N-representability conditions along a potential curve: starting from 6 electrons in 6 orbitals of the triplet [CH]CCC

We compare three geometries.
A. The triplet C₄H₈ (SMILES [CH]CCC, with its heavy atoms numbered from the left). Bond lengths in Å: C3–C4 1.52; C3–H8 1.09.
B. The triplet C₄H₈, with its C3–C4 bond stretched from 1.52 to 2.15 Å. Bond lengths in Å: C3–H8 1.09.
C. The triplet C₄H₈, with its C3–C4 bond stretched from 1.52 to 3.15 Å. Bond lengths in Å: C3–H8 1.09.

We keep 6 electrons in 6 atom-centred combinations of ROHF/6-31G* orbitals of the triplet, and freeze the other 26. They are 1 = sp(C3→C4), 2 = sp(C4→C3), 3 = sp(C3→H8), 4 = s(H8), 5 = sp(C1), 6 = p(C1).

H = Σ h_pq E_pq + ½ Σ (pq|rs)(E_pq E_rs − δ_qr E_ps), where E_pq = a_p†a_q + b_p†b_q, and a and b annihilate up and down electrons. Our bounds are for this finite model, defined by these rounded integrals, with h_pq = h_qp, (pq|rs) = (qp|rs) = (rs|pq) and all others zero. Repulsion integrals under 4 were replaced by their mean field. All energies are in millihartree. H leaves out the nuclear repulsion and the frozen electrons' energy, which change with the geometry, so only the gaps can be compared between geometries. Each integral is given at A/B/C.
h11 = −2292/−2064/−1878, h22 = −1853/−1521/−1193, h33 = −2309/−2184/−2081, h44 = −1868/−1802/−1743, h55 = −1602/−1585/−1569, h66 = −1590/−1570/−1551, h12 = −459/−153/−24, h13 = −117/−86/−48, h14 = −54/−12/30, h15 = −26/−30/−28, h16 = −24/−20/−17, h23 = −56/−17/3, h24 = −42/−19/−7, h25 = −2/1/−1, h26 = 7/6/0, h34 = −414/−429/−433, h35 = 8/6/4, h36 = −19/−23/−24, h45 = −12/−11/−10, h46 = 11/11/12, h56 = 5/5/5
(11|11) = 804/674/589, (11|22) = 495/350/232, (11|33) = 650/601/570, (11|44) = 375/361/352, (11|55) = 186/185/185, (11|66) = 203/201/201, (22|22) = 787/653/565, (22|33) = 370/276/194, (22|44) = 260/210/159, (22|55) = 144/126/106, (22|66) = 152/132/110, (33|33) = 803/807/811, (33|44) = 495/498/499, (33|55) = 196/194/194, (33|66) = 216/213/212, (44|44) = 809/813/814, (44|55) = 179/179/179, (44|66) = 194/194/195, (55|55) = 596/597/597, (55|66) = 499/499/499, (66|66) = 546/546/546
(12|12) = 15/10/7, (13|13) = 65/59/56, (14|14) = 6/7/7, (23|23) = 4/0/0, (34|34) = 15/15/14, (56|56) = 42/42/42
(11|12) = 20/−5/−14, (11|13) = 26/28/20, (11|14) = 20/16/13, (11|16) = −8/−6/−6, (11|23) = 4/0/0, (11|34) = −23/−15/−11, (22|12) = 21/0/−10, (22|13) = 21/20/11, (22|14) = 13/11/7, (22|16) = −4/0/0, (22|23) = −18/−5/0, (22|24) = −6/0/0, (22|34) = −7/0/0, (33|12) = −8/−20/−25, (33|13) = 30/16/6, (33|14) = 7/0/0, (33|15) = 0/0/−4, (33|16) = −10/−10/−10, (33|23) = 17/5/0, (33|25) = 0/0/4, (33|26) = 0/0/4, (33|34) = 0/7/8, (33|35) = 4/4/4, (33|36) = 8/7/6, (44|12) = 0/−5/−8, (44|13) = 24/8/0, (44|14) = −19/−27/−30, (44|16) = 0/−4/−4, (44|23) = 12/5/0, (44|24) = 0/−6/−7, (44|34) = 26/25/24, (44|36) = 5/5/4, (44|45) = −6/−5/−5, (44|46) = 0/4/4, (44|56) = −6/−5/−5, (55|13) = −9/−10/−11, (66|13) = −11/−13/−13, (66|14) = 0/0/−4, (66|23) = 4/0/0
(12|13) = 6/4/0, (13|14) = −6/0/0, (13|23) = 0/−5/−6, (13|34) = 7/0/0, (14|34) = 0/0/−4

We want one set of conditions that bounds the energy E of the lowest triplet well at all three geometries. Which are needed where? The variational 2-RDM (two-electron reduced density matrix) lower bound, or bootstrap, is a semidefinite program. Its unknowns are the one- and two-body moments (expectation values), and it minimizes ⟨H⟩ under conditions that the true state meets. The moments that it finds, the minimizer, need not be those of any state. They can be taken real, and averaged over spin rotations. For an open shell, averaging over rotations makes the program smaller but the bound weaker. We start with the sum rules ⟨N⟩ = 6, ⟨E_pq N⟩ = 6⟨E_pq⟩ and ⟨S²⟩ = 2, and with ⟨O†O⟩ ≥ 0 for every O that removes two electrons (the P condition), adds two (Q) or moves one (G). At each step we try further conditions, going on to larger ones, up to a limit, if none gains much. We shortlist them by their results, and from that list keep the cheapest that lowers the largest gap at least half as much as the best.

For orbital 1, say, α1 = a1†a1, β1 = b1†b1, α1′ = 1 − α1, n1 = E11, m1 = 2 − n1, q1 = n1 − 1, S1 is its spin, and s1 projects on single occupation. Numbers are computed in floating point unless they are called proved. Proved bounds are rounded outwards. Unproved energies and gains can be off by 1 in their last digit, as we round them so that they add up. Working uses the printed numbers, an expectation value given without working uses the unrounded moments, and a 0 may be a small number rounded.

The upper bounds come from trial states. Their main configurations are given as the number of electrons in each orbital, with their weights rounded down.
At A, the lowest triplet eigenvector is at −8430.028, with 111111 33.9%, 112011 14.3%, 021111 12.1%, 201111 12.0%, 110211 9.5%, 022011 5.9%.
At B, the lowest triplet eigenvector is at −7518.352, with 111111 40.3%, 112011 17.4%, 110211 11.1%, 021111 8.9%, 201111 8.2%, 022011 4.8%.
At C, the lowest triplet eigenvector is at −6957.913, with 111111 50.7%, 112011 21.8%, 110211 14.0%, 021111 2.9%, 201111 2.6%, 022011 1.7%.

Step 1. P, Q and G leave gaps of 1.193, 2.095 and 6.132.

We look at A. We show a few of the moments, rounded, in units of 10⁻⁴. We mostly pick ones that differ a lot from the trial state's, or that a test below depends on.
moment | meaning | trial state | minimizer
S1·S4 | spin correlation of sp(C3→C4) and s(H8) | −97 | −120
S1·S5 | spin correlation of sp(C3→C4) and sp(C1) | −16 | −62
S1·S6 | spin correlation of sp(C3→C4) and p(C1) | −29 | −85
S2·S5 | spin correlation of sp(C4→C3) and sp(C1) | 23 | 71
S3·S4 | spin correlation of sp(C3→H8) and s(H8) | −4379 | −4400
E61 | an electron from sp(C3→C4) to p(C1) | 537 | 561
E31² | a pair from sp(C3→C4) to sp(C3→H8) | −63 | −106
Against the trial state, the minimizer changes the terms of H that move no electrons by −1.79. Among the others, it saves most on moving a pair from sp(C3→C4) to sp(C3→H8) (−0.28), then an electron from sp(C3→C4) to p(C1) (−0.26).

To find the numbered tests, we scan thousands of simple inequalities at the minimizer, and pick a few that it breaks, favouring short ones with a large estimated gain.

Erdahl's T1 condition is ⟨O†O + OO†⟩ ≥ 0 for any sum O of products of three annihilators. The three-body terms cancel.
(1) This tests the amplitude for moving two electrons from sp(C3→C4) and s(H8) to sp(C3→H8) and p(C1) with the T1 operators u = a1a3a4, v = a1a2a4 and w = a2a3a6, writing (u,v) for ⟨u†v + vu†⟩.
(u,u) = ⟨α1α3α4 + α1′α3′α4′⟩ = ⟨¼ + ¼ q1q3 + ¼ q1q4 + ¼ q3q4 + ⅓ S1·S3 + ⅓ S1·S4 + ⅓ S3·S4⟩ = 2500 + ¼(−240) + ¼(237) + ¼(−4122) + ⅓(119) + ⅓(−120) + ⅓(−4400) = 1.75
(v,v) = ⟨α1α2α4 + α1′α2′α4′⟩ = ⟨¼ + ¼ q1q2 + ¼ q1q4 + ¼ q2q4 + ⅓ S1·S2 + ⅓ S1·S4 + ⅓ S2·S4⟩ = 2500 + ¼(−4131) + ¼(237) + ¼(−236) + ⅓(−4367) + ⅓(−120) + ⅓(118) ≈ 11.2
(w,w) = ⟨α2α3α6 + α2′α3′α6′⟩ = ⟨¼ + ¼ q2q3 + ¼ q2q6 + ¼ q3q6 + ⅓ S2·S3 + ⅓ S2·S6 + ⅓ S3·S6⟩ = 2500 + ¼(234) + ¼(−13) + ¼(1) + ⅓(−119) + ⅓(79) + ⅓(28) = 2551.5
(u,v) = ⟨−a3†a2 + a3†a2α1 + a3†a2α4⟩ = ⟨−⅙ E32 + ⅙ E32q1 + ⅙ E32q4 − ⅙ E12E31 − ⅙ E42E34⟩ = −⅙(0) + ⅙(29) + ⅙(−87) − ⅙(−160) − ⅙(91) ≈ 1.8
(u,w) = ⟨a2†a6†a4a1⟩ = ⟨⅙ E21E64 − ⅙ E61E24⟩ = ⅙(−158) − ⅙(84) ≈ −40
(v,w) = ⟨−a3†a6†a4a1⟩ = ⟨−⅙ E31E64 + ⅙ E61E34⟩ = −⅙(−283) + ⅙(622) ≈ 151
For O = 15u − 13v + w, (O,O) = 225(1.75) + 169(11.2) + 2551.5 − 390(1.8) + 30(−40) − 26(151) ≈ −990, which is impossible. The trial state gives 493.

We look at B.
moment | meaning | trial state | minimizer
S1·S3 | spin correlation of sp(C3→C4) and sp(C3→H8) | 138 | 210
S1·S6 | spin correlation of sp(C3→C4) and p(C1) | −157 | −347
S2·S5 | spin correlation of sp(C4→C3) and sp(C1) | 139 | 313
S3·S4 | spin correlation of sp(C3→H8) and s(H8) | −4353 | −4383
E61 | an electron from sp(C3→C4) to p(C1) | 810 | 922
Against the trial state, the minimizer changes the terms of H that move no electrons by −2.80. Among the others, it saves most on moving an electron from sp(C3→C4) to p(C1) (−0.88), then an electron from sp(C3→C4) to sp(C1) (−0.51), then a pair from sp(C3→C4) to sp(C3→H8) (−0.38).

(2) This tests the amplitude for moving two electrons from sp(C4→C3) and sp(C3→H8) to sp(C3→C4) and s(H8) with the T1 operators u = b1a3a4, v = a1a3b4 and w = a2a3b3.
(u,u) = ⟨β1α3α4 + β1′α3′α4′⟩ = ⟨¼ + ¼ q1q3 + ¼ q1q4 + ¼ q3q4 − ⅓ S1·S3 − ⅓ S1·S4 + ⅓ S3·S4⟩ = 1
(v,v) = ⟨α1α3β4 + α1′α3′β4′⟩ = ⟨¼ + ¼ q1q3 + ¼ q1q4 + ¼ q3q4 + ⅓ S1·S3 − ⅓ S1·S4 − ⅓ S3·S4⟩ = 3063
(w,w) = ⟨α2α3β3 + α2′α3′β3′⟩ = ⟨½ − ½ s3 + ½ q2q3⟩ = 2216
(u,v) = ⟨−a1†b4†b1a4⟩ = ⟨⅔ S1·S4⟩ = −140
(u,w) = ⟨−a4†b1†b3a2⟩ = ⟨−⅙ E12E43 − ⅓ E42E13⟩ = −80
(v,w) = ⟨a1†b4†b3a2⟩ = ⟨⅓ E12E43 + ⅙ E42E13⟩ = 2390
For O = 9u + v − w, (O,O) = 81(1) + 3063 + 2216 + 18(−140) − 18(−80) − 2(2390) = −500, which is impossible. The trial state gives 341.

We look at C.
moment | meaning | trial state | minimizer
q1q6 | excess electrons in sp(C3→C4) times excess electrons in p(C1) | −139 | −166
S1·S5 | spin correlation of sp(C3→C4) and sp(C1) | −1673 | −2309
S1·S6 | spin correlation of sp(C3→C4) and p(C1) | −1799 | −2661
E61 | an electron from sp(C3→C4) to p(C1) | 1660 | 2204
E15E61 | electrons from sp(C1) to sp(C3→C4) and from sp(C3→C4) to p(C1) | 936 | 2754
Against the trial state, the minimizer changes the terms of H that move no electrons by −4.87. Among the others, it saves most on moving an electron from sp(C3→C4) to p(C1) (−3.85), then an electron from sp(C3→C4) to sp(C1) (−3.05).

(3) This tests the amplitude for moving an electron from sp(C1) to p(C1) with the T1 operators u = a1a5b5, v = a1a6b6 and w = b1a5a6.
(u,u) = ⟨α1α5β5 + α1′α5′β5′⟩ = ⟨½ − ½ s5 + ½ q1q5⟩ = 46
(v,v) = ⟨α1α6β6 + α1′α6′β6′⟩ = ⟨½ − ½ s6 + ½ q1q6⟩ = 57
(w,w) = ⟨β1α5α6 + β1′α5′α6′⟩ = ⟨¼ + ¼ q1q5 + ¼ q1q6 + ¼ q5q6 − ⅓ S1·S5 − ⅓ S1·S6 + ⅓ S5·S6⟩ = 4870
(u,v) = ⟨a6†b6†b5a5⟩ = ⟨½ E65²⟩ = −29
(u,w) = ⟨−a6†b1†b5a1⟩ = ⟨−⅙ E65 − ⅙ E65q1 − ⅓ E15E61⟩ = −896
(v,w) = ⟨a1†b6†b1a5⟩ = ⟨⅙ E65 + ⅙ E65q1 + ⅓ E15E61⟩ = 896
For O = 4u − 4v + w, (O,O) = 16(46) + 16(57) + 4870 − 32(−29) + 8(−896) − 8(896) = −6890, which is impossible. The trial state gives 1557.

T2 is like T1, but for products of a creator followed by two annihilators.
(4) This tests the amplitude for moving an electron from sp(C1) to p(C1) with the T2 operators u = b6†a5b5, v = b1†a1b5 and w = b2†a2b5.
(u,u) = ⟨α5β5β6′ + α5′β5′β6⟩ = ⟨½ − ½ s5 − ½ q5q6⟩ = 5000 − ½(9804) − ½(−66) = 131
(v,v) = ⟨α1β1′β5 + α1′β1β5′⟩ = ⟨½ s1 − ⅔ S1·S5⟩ = ½(8823) − ⅔(−2309) ≈ 5951
(w,w) = ⟨α2β2′β5 + α2′β2β5′⟩ = ⟨½ s2 − ⅔ S2·S5⟩ = ½(9081) − ⅔(2030) ≈ 3187
(u,v) = ⟨−a1†b6†b1a5⟩ = ⟨−⅙ E65 − ⅙ E65q1 − ⅓ E15E61⟩ = −⅙(1) − ⅙(−135) − ⅓(2754) ≈ −896
(u,w) = ⟨−a2†b6†b2a5⟩ = ⟨−⅙ E65 − ⅙ E65q2 − ⅓ E25E62⟩ = −⅙(1) − ⅙(−28) − ⅓(−98) ≈ 37
(v,w) = ⟨−a1†b2†b1a2⟩ = ⟨⅔ S1·S2⟩ = ⅔(−5524) ≈ −3683
For O = 3u + v + w, (O,O) = 9(131) + 5951 + 3187 + 6(−896) + 6(37) + 2(−3683) = −2203, which is impossible. The trial state gives 1044.

T2′ extends T2 by letting each of its two squares add its own single annihilators, on any of the same orbitals, to O. Braces limit O to some orbitals. Three sets in braces give the orbitals for each of O's three factors. Doublet or quartet limits O to that spin. We can ask that a few orbitals have a positive reduced density matrix, with only the electron numbers and spins that the other orbitals can complete. Its higher moments are new unknowns, shared with any other condition on those orbitals.
A condition's cost is its number of Lagrange multipliers: one for an equation or inequality, and r(r + 1)/2 for each spin block with r rows, which makes 2034 for P, Q and G. Its gain is the rise in the bound when we add it and solve again.
To search for good orbitals for a type of condition, we estimate the gains of many choices at one geometry, solve with up to three of the most promising, and list the best at that geometry. Other candidates may just take the orbitals of a numbered test. In all we solve with 20 conditions, and list 11.
condition | cost | gain at A | gain at B | gain at C | largest gap
(2) with any coefficients | 6 | 0.004 | 0.157 | 0.251 | 5.881
(4) with any coefficients | 6 | 0.000 | 0.054 | 0.512 | 5.620
doublet T2 on {5,6}†{1}{2} | 10 | 0.000 | 0.051 | 0.429 | 5.703
T1 on {1}{5,6}{5,6} | 11 | 0.000 | 0.002 | 0.739 | 5.393
density matrix of {1,2} | 15 | 0.000 | 0.000 | 0.095 | 6.037
T1 on {3}{1,2}{3,4} | 24 | 0.071 | 0.240 | 0.750 | 5.382
T1 on {1,3,4} | 37 | 0.029 | 0.107 | 0.594 | 5.538
T1 on {1,5,6} | 37 | 0.000 | 0.004 | 0.753 | 5.379
quartet T2 on {1,2}†{1,5,6}{2,5,6} | 78 | 0.005 | 0.079 | 1.145 | 4.987
T2′ on {1,2} | 81 | 0.000 | 0.000 | 0.000 | 6.132
T1 on {1,2}{2,3}{4,6} | 126 | 0.141 | 0.294 | 1.043 | 5.089
We keep T1 on {1}{5,6}{5,6}, and the gaps become 1.193, 2.093 and 5.393.

Step 2. The largest gap is at C.
moment | meaning | trial state | minimizer
S1·S6 | spin correlation of sp(C3→C4) and p(C1) | −1799 | −2457
S2·S5 | spin correlation of sp(C4→C3) and sp(C1) | 1445 | 2037
S2·S6 | spin correlation of sp(C4→C3) and p(C1) | 1487 | 2043
S3·S4 | spin correlation of sp(C3→H8) and s(H8) | −4342 | −4377
E61 | an electron from sp(C3→C4) to p(C1) | 1660 | 2024

(5) This tests the amplitude for moving an electron from sp(C4→C3) to p(C1) with the T1 operators u = a1a2b6, v = a1a2b2 and w = b1a2a6.
(u,u) = ⟨α1α2β6 + α1′α2′β6′⟩ = ⟨¼ + ¼ q1q2 + ¼ q1q6 + ¼ q2q6 + ⅓ S1·S2 − ⅓ S1·S6 − ⅓ S2·S6⟩ = 425
(v,v) = ⟨α1α2β2 + α1′α2′β2′⟩ = ⟨½ − ½ s2 + ½ q1q2⟩ = 32
(w,w) = ⟨β1α2α6 + β1′α2′α6′⟩ = ⟨¼ + ¼ q1q2 + ¼ q1q6 + ¼ q2q6 − ⅓ S1·S2 − ⅓ S1·S6 + ⅓ S2·S6⟩ = 5661
(u,v) = ⟨−b6†b2 + b6†b2α1 + b6†b2α2⟩ = ⟨⅓ E62 − ½ E62m2 + ⅓ E62q1 + ⅙ E12E61⟩ = 202
(u,w) = ⟨−a1†b6†b1a6⟩ = ⟨⅔ S1·S6⟩ = −1638
(v,w) = ⟨−a6†b1†b2a1⟩ = ⟨−⅙ E62 − ⅙ E62q1 − ⅓ E12E61⟩ = −468
For O = 4u − 3v + w, (O,O) = 16(425) + 9(32) + 5661 − 24(202) + 8(−1638) − 6(−468) = −2395, which is impossible. The trial state gives 1616.

(6) This tests the amplitude for moving two electrons from sp(C3→C4) and sp(C3→H8) to s(H8) with the T2 operators u = b3†a3a4, v = b1†a1a4 and w = b4†a1a3.
(u,u) = ⟨α3β3′α4 + α3′β3α4′⟩ = ⟨½ s3 + ⅔ S3·S4⟩ = ½(5852) + ⅔(−4377) = 8
(v,v) = ⟨α1β1′α4 + α1′β1α4′⟩ = ⟨½ s1 + ⅔ S1·S4⟩ = ½(8798) + ⅔(−408) = 4127
(w,w) = ⟨α1α3β4′ + α1′α3′β4⟩ = ⟨¼ + ¼ q1q3 − ¼ q1q4 − ¼ q3q4 + ⅓ S1·S3 + ⅓ S1·S4 + ⅓ S3·S4⟩ = 2500 + ¼(−208) − ¼(160) − ¼(−4106) + ⅓(380) + ⅓(−408) + ⅓(−4377) ≈ 1966
(u,v) = ⟨−a1†b3†b1a3⟩ = ⟨⅔ S1·S3⟩ = ⅔(380) ≈ 253
(u,w) = ⟨a4†b4†b3a1⟩ = ⟨½ E41E43⟩ = ½(−170) = −85
(v,w) = ⟨−a4†b4†b1a3⟩ = ⟨−½ E41E43⟩ = −½(−170) = 85
For O = 20u − v + w, (O,O) = 400(8) + 4127 + 1966 − 40(253) + 40(−85) − 2(85) = −4397, which is impossible. The trial state gives 3417.

We solve with 22 conditions, and list 11.
condition | cost | gain at A | gain at B | gain at C | largest gap
(6) with any coefficients | 6 | 0.000 | 0.050 | 0.274 | 5.119
T1 on {1}{2}{2,6} | 7 | 0.000 | 0.001 | 0.453 | 4.940
density matrix of {1,2} | 15 | 0.000 | 0.000 | 0.131 | 5.262
T2 on {1,5,6}†{1}{2} | 27 | 0.001 | 0.050 | 0.708 | 4.685
T1 on {1,3,4} | 37 | 0.029 | 0.105 | 0.557 | 4.836
T2′ on {1,2} | 81 | 0.000 | 0.000 | 0.000 | 5.393
(6) for every choice of orbitals | 120 | 0.000 | 0.000 | 0.265 | 5.128
(5) for every choice of orbitals | 120 | 0.000 | 0.000 | 0.543 | 4.850
T1 on {1,2,5,6} | 220 | 0.036 | 0.216 | 1.955 | 3.438
quartet T2 on {1,2,5,6} | 300 | 0.010 | 0.148 | 1.091 | 4.302
density matrices of {1,2,5}, {1,2,6} and {1,3,4} | 309 | 0.208 | 0.548 | 2.806 | 2.587
We keep T1 on {1,2,5,6}, and the gaps become 1.157, 1.877 and 3.438.

Step 3. The largest gap is at C.
moment | meaning | trial state | minimizer
S1·S3 | spin correlation of sp(C3→C4) and sp(C3→H8) | 199 | 390
S2·S4 | spin correlation of sp(C4→C3) and s(H8) | 162 | 343
S3·S4 | spin correlation of sp(C3→H8) and s(H8) | −4342 | −4389
S4·S5 | spin correlation of s(H8) and sp(C1) | 47 | 118
E61 | an electron from sp(C3→C4) to p(C1) | 1660 | 1812

(7) An odd number of electrons in sp(C3→H8), s(H8) and sp(C1) leaves a net spin. With Y = q3 + q4 + q5 and T = S3 + S4 − S5, Y + 2Tz is odd, so its square is at least 1, and averaging over rotations gives 3Y² + 4T² ≥ 3.
⟨Y²⟩ = ⟨3 − s3 − s4 − s5 + 2 q3q4 + 2 q3q5 + 2 q4q5⟩ = 30000 − 5869 − 5896 − 9826 + 2(−4090) + 2(12) + 2(−17) = 219
⟨T²⟩ = ⟨¾ s3 + ¾ s4 + ¾ s5 + 2 S3·S4 − 2 S3·S5 − 2 S4·S5⟩ = ¾(5869) + ¾(5896) + ¾(9826) + 2(−4389) − 2(−24) − 2(118) ≈ 7227
⟨3Y² + 4T² − 3⟩ = 3(219) + 4(7227) − 30000 = −435, which is impossible. The trial state gives 471.

(8) This tests the amplitude for moving an electron from sp(C3→H8) to s(H8) with the T2 operators u = b3†a3a4, v = b4†a3a4 and w = b1†a1a4.
(u,u) = ⟨α3β3′α4 + α3′β3α4′⟩ = ⟨½ s3 + ⅔ S3·S4⟩ = ½(5869) + ⅔(−4389) = 8.5
(v,v) = ⟨α3α4β4′ + α3′α4′β4⟩ = ⟨½ s4 + ⅔ S3·S4⟩ = ½(5896) + ⅔(−4389) = 22
(w,w) = ⟨α1β1′α4 + α1′β1α4′⟩ = ⟨½ s1 + ⅔ S1·S4⟩ = ½(8721) + ⅔(−393) = 4098.5
(u,v) = ⟨b4†b3 − b4†b3α3 − b4†b3α4⟩ = ⟨−½ E43n4 + ½ E43m3⟩ = −½(4290) + ½(4266) = −12
(u,w) = ⟨−a1†b3†b1a3⟩ = ⟨⅔ S1·S3⟩ = ⅔(390) = 260
(v,w) = ⟨−a1†b4†b1a3⟩ = ⟨−⅙ E43 − ⅙ E43q1 − ⅓ E13E41⟩ = −⅙(9708) − ⅙(−59) − ⅓(−4736) = −29.5
For O = 19u + 6v − w, (O,O) = 361(8.5) + 36(22) + 4098.5 + 228(−12) − 38(260) − 12(−29.5) = −4303, which is impossible. The trial state gives 3220.

We solve with 18 conditions, and list 9.
condition | cost | gain at A | gain at B | gain at C | largest gap
(8) with any coefficients | 6 | 0.000 | 0.080 | 0.273 | 3.165
(7) for every choice of orbitals | 60 | 0.000 | 0.002 | 0.061 | 3.377
doublet T2 on {1,5,6}†{3}{4,5} | 78 | 0.011 | 0.042 | 0.233 | 3.205
quartet T2 on {1,3,5,6}†{1,4}{3,4} | 78 | 0.002 | 0.100 | 0.462 | 2.976
T2′ on {1,2} | 81 | 0.000 | 0.000 | 0.000 | 3.438
T2 on {1,3,4}†{4}{1,3} | 99 | 0.013 | 0.125 | 0.471 | 2.967
T1 on {1,3,4,6} | 220 | 0.071 | 0.268 | 1.336 | 2.102
doublet T2 on {1,2,3}†{1,4}{3,4} | 231 | 0.176 | 0.289 | 0.395 | 3.043
T2 on {1,2,3}†{1,4}{3,4} | 276 | 0.176 | 0.331 | 0.782 | 2.656
We keep T1 on {1,3,4,6}, and the gaps become 1.086, 1.609 and 2.102.

Step 4. The largest gap is at C.
moment | meaning | trial state | minimizer
S1·S6 | spin correlation of sp(C3→C4) and p(C1) | −1799 | −1941
S3·S4 | spin correlation of sp(C3→H8) and s(H8) | −4342 | −4362
S3·S5 | spin correlation of sp(C3→H8) and sp(C1) | −56 | 10
S4·S5 | spin correlation of s(H8) and sp(C1) | 47 | 77
E61 | an electron from sp(C3→C4) to p(C1) | 1660 | 1764

(9) This tests the amplitude for moving an electron from sp(C3→C4) to s(H8) with the T1 operators u = a3a4b5, v = a1a3b5 and w = b1a3a5.
(u,u) = ⟨α3α4β5 + α3′α4′β5′⟩ = ⟨¼ + ¼ q3q4 + ¼ q3q5 + ¼ q4q5 + ⅓ S3·S4 − ⅓ S3·S5 − ⅓ S4·S5⟩ = −14, which is already impossible
(v,v) = ⟨α1α3β5 + α1′α3′β5′⟩ = ⟨¼ + ¼ q1q3 + ¼ q1q5 + ¼ q3q5 + ⅓ S1·S3 − ⅓ S1·S5 − ⅓ S3·S5⟩ = 3105
(w,w) = ⟨β1α3α5 + β1′α3′α5′⟩ = ⟨¼ + ¼ q1q3 + ¼ q1q5 + ¼ q3q5 − ⅓ S1·S3 − ⅓ S1·S5 + ⅓ S3·S5⟩ = 2942
(u,v) = ⟨a4†a1 − a4†a1α3 − a4†a1β5⟩ = ⟨−⅙ E41q3 − ⅓ E41q5 + ⅙ E31E43 − ⅙ E51E45⟩ = 90
(u,w) = ⟨a4†b5†b1a5⟩ = ⟨⅙ E41 + ⅙ E41q5 + ⅓ E51E45⟩ = 92
(v,w) = ⟨−a1†b5†b1a5⟩ = ⟨⅔ S1·S5⟩ = −1182
For O = 20u − v − w, (O,O) = 400(−14) + 3105 + 2942 − 40(90) − 40(92) + 2(−1182) = −9197, which is impossible. The trial state gives 7798.

(10) An odd number of electrons in sp(C1) leaves a net spin. With Y = q5 and T = 2 S3 + 2 S4 − S5, Y + 2Tz is odd, so 3Y² + 4T² ≥ 3.
⟨Y²⟩ = ⟨1 − s5⟩ = 10000 − 9813 = 187
⟨T²⟩ = ⟨3 s3 + 3 s4 + ¾ s5 + 8 S3·S4 − 4 S3·S5 − 4 S4·S5⟩ = 3(5846) + 3(5870) + ¾(9813) + 8(−4362) − 4(10) − 4(77) ≈ 7264
⟨3Y² + 4T² − 3⟩ = 3(187) + 4(7264) − 30000 = −383, which is impossible. The trial state gives 1117. Mixing in 383/1500 ≈ 26% of the trial state would repair it, so alone it can close at most that much of the gap.

We solve with 35 conditions, and list 12. From a long list like this one we also drop some at random, but never the best of all at that geometry.
condition | cost | gain at A | gain at B | gain at C | largest gap
(10) alone | 1 | 0.000 | 0.000 | 0.015 | 2.087
(9) with any coefficients | 6 | 0.003 | 0.007 | 0.073 | 2.029
T1 on {3}{5}{1,4} | 13 | 0.007 | 0.015 | 0.087 | 2.015
(10) for every choice of orbitals | 60 | 0.000 | 0.000 | 0.015 | 2.087
T2′ on {1,2} | 81 | 0.000 | 0.000 | 0.000 | 2.102
doublet T2 on {2,3}†{3,4}{1,3,4,5} | 300 | 0.092 | 0.076 | 0.067 | 2.035
doublet T2 on {2,4,5}†{3,4}{1,3,4} | 300 | 0.052 | 0.071 | 0.163 | 1.939
density matrices of {1,3,4}, {2,3,4} and {3,4,5} | 309 | 0.317 | 0.352 | 0.356 | 1.746
T2 on {1,2,3,4,5}†{1,4}{3,4} | 750 | 0.210 | 0.285 | 0.342 | 1.760
T1 on {1,2,3,4,5} | 875 | 0.496 | 0.571 | 0.658 | 1.444
T1 on {3,4}{1,2,3,5}{2,3,4,5,6} | 1171 | 0.813 | 0.947 | 1.234 | 0.868
quartet T2 on {1,2,3,4,5,6}†{1,3,4,5}{2,3,4,5} | 1830 | 0.538 | 0.653 | 0.581 | 1.521
We keep T1 on {1,2,3,4,5}, and the gaps become 0.590, 1.038 and 1.444.

Step 5. The largest gap is at C.
moment | meaning | trial state | minimizer
S1·S4 | spin correlation of sp(C3→C4) and s(H8) | −213 | −244
S1·S6 | spin correlation of sp(C3→C4) and p(C1) | −1799 | −1873
E51 | an electron from sp(C3→C4) to sp(C1) | 1350 | 1418
E61 | an electron from sp(C3→C4) to p(C1) | 1660 | 1738
E61E54 | electrons from sp(C3→C4) to p(C1) and from s(H8) to sp(C1) | 18 | −512

(11) This tests the amplitude for moving two electrons from sp(C3→C4) and s(H8) to sp(C1) and p(C1) with the T1 operators u = a1a3a4, v = a3a5a6 and w = a4a5a6.
(u,u) = ⟨α1α3α4 + α1′α3′α4′⟩ = ⟨¼ + ¼ q1q3 + ¼ q1q4 + ¼ q3q4 + ⅓ S1·S3 + ⅓ S1·S4 + ⅓ S3·S4⟩ = 3
(v,v) = ⟨α3α5α6 + α3′α5′α6′⟩ = ⟨¼ + ¼ q3q5 + ¼ q3q6 + ¼ q5q6 + ⅓ S3·S5 + ⅓ S3·S6 + ⅓ S5·S6⟩ = 3258
(w,w) = ⟨α4α5α6 + α4′α5′α6′⟩ = ⟨¼ + ¼ q4q5 + ¼ q4q6 + ¼ q5q6 + ⅓ S4·S5 + ⅓ S4·S6 + ⅓ S5·S6⟩ = 3307
(u,v) = ⟨−a5†a6†a4a1⟩ = ⟨−⅙ E51E64 + ⅙ E61E54⟩ = −165
(u,w) = ⟨a5†a6†a3a1⟩ = ⟨⅙ E51E63 − ⅙ E61E53⟩ = −111
(v,w) = ⟨−a4†a3 + a4†a3α5 + a4†a3α6⟩ = ⟨−⅙ E43 + ⅙ E43q5 + ⅙ E43q6 − ⅙ E53E45 − ⅙ E63E46⟩ = −8
For O = 20u + v + w, (O,O) = 400(3) + 3258 + 3307 + 40(−165) + 40(−111) + 2(−8) = −3291, which is impossible. The trial state gives 7952.

We solve with 20 conditions, and list 11.
condition | cost | gain at A | gain at B | gain at C | largest gap
(11) with any coefficients | 6 | 0.001 | 0.007 | 0.026 | 1.418
T1 on {1,5}{3,4}{4,6} | 126 | 0.004 | 0.039 | 0.111 | 1.333
quartet T2 on {1,3}†{1,3,4,6}{2,3,4,5,6} | 406 | 0.181 | 0.136 | 0.134 | 1.310
quartet T2 on {1,3,4,5,6}†{1,4,5}{3,4,5} | 465 | 0.001 | 0.042 | 0.176 | 1.268
T2′ on {1,3,4} | 606 | 0.000 | 0.000 | 0.002 | 1.442
density matrix of {1,3,4,6} | 813 | 0.089 | 0.172 | 0.328 | 1.116
quartet T2 on {1,3,4,5,6}†{1,3,4,6}{2,3,4,6} | 1275 | 0.180 | 0.287 | 0.271 | 1.173
doublet T2 on {1,4,5}†{3,4,6}{1,3,4,5} | 1830 | 0.013 | 0.019 | 0.140 | 1.304
all of T1 | 2695 | 0.497 | 0.806 | 1.004 | 0.440
doublet T2 on {1,2,3,4,5,6}†{1,5,6}{1,2,5,6} | 4095 | 0.097 | 0.138 | 0.258 | 1.186
T2′ on {1,3,4,6}†{3,5,6}{1,4,5,6} | 4761 | 0.066 | 0.210 | 0.351 | 1.093
We keep all of T1, and the gaps become 0.093, 0.232 and 0.440.

The non-parallelity error, the largest gap less the smallest, has gone from 4.939 to 0.347. For comparison, P, Q and G would leave 0.008, 0.026 and 0.134 with all of T2′ at a cost of 30201.

For the member of the multiplet with Sz = S, which S₊ annihilates, instead of the average over rotations, P, Q and G alone would cost 5772 and leave an energy gap of 0.899 at A, 1.348 at B and 1.946 at C.

For the conditions that we kept, the Lagrange multipliers write H as a constant plus terms with nonnegative expectation values (a sum-of-squares certificate, too long to print). Rounding them and the trial states, checking in exact arithmetic and rounding the result outwards proves −8430.122 ≤ E(A) ≤ −8430.028, −7518.584 ≤ E(B) ≤ −7518.351 and −6958.354 ≤ E(C) ≤ −6957.912.
Evaluating the certificate in the trial state shows where the remaining gap at C is, rounded so as to add up: 0.035 in P, 0.043 in Q, 0.157 in G and 0.205 in all of T1. The other conditions have under 0.001 each.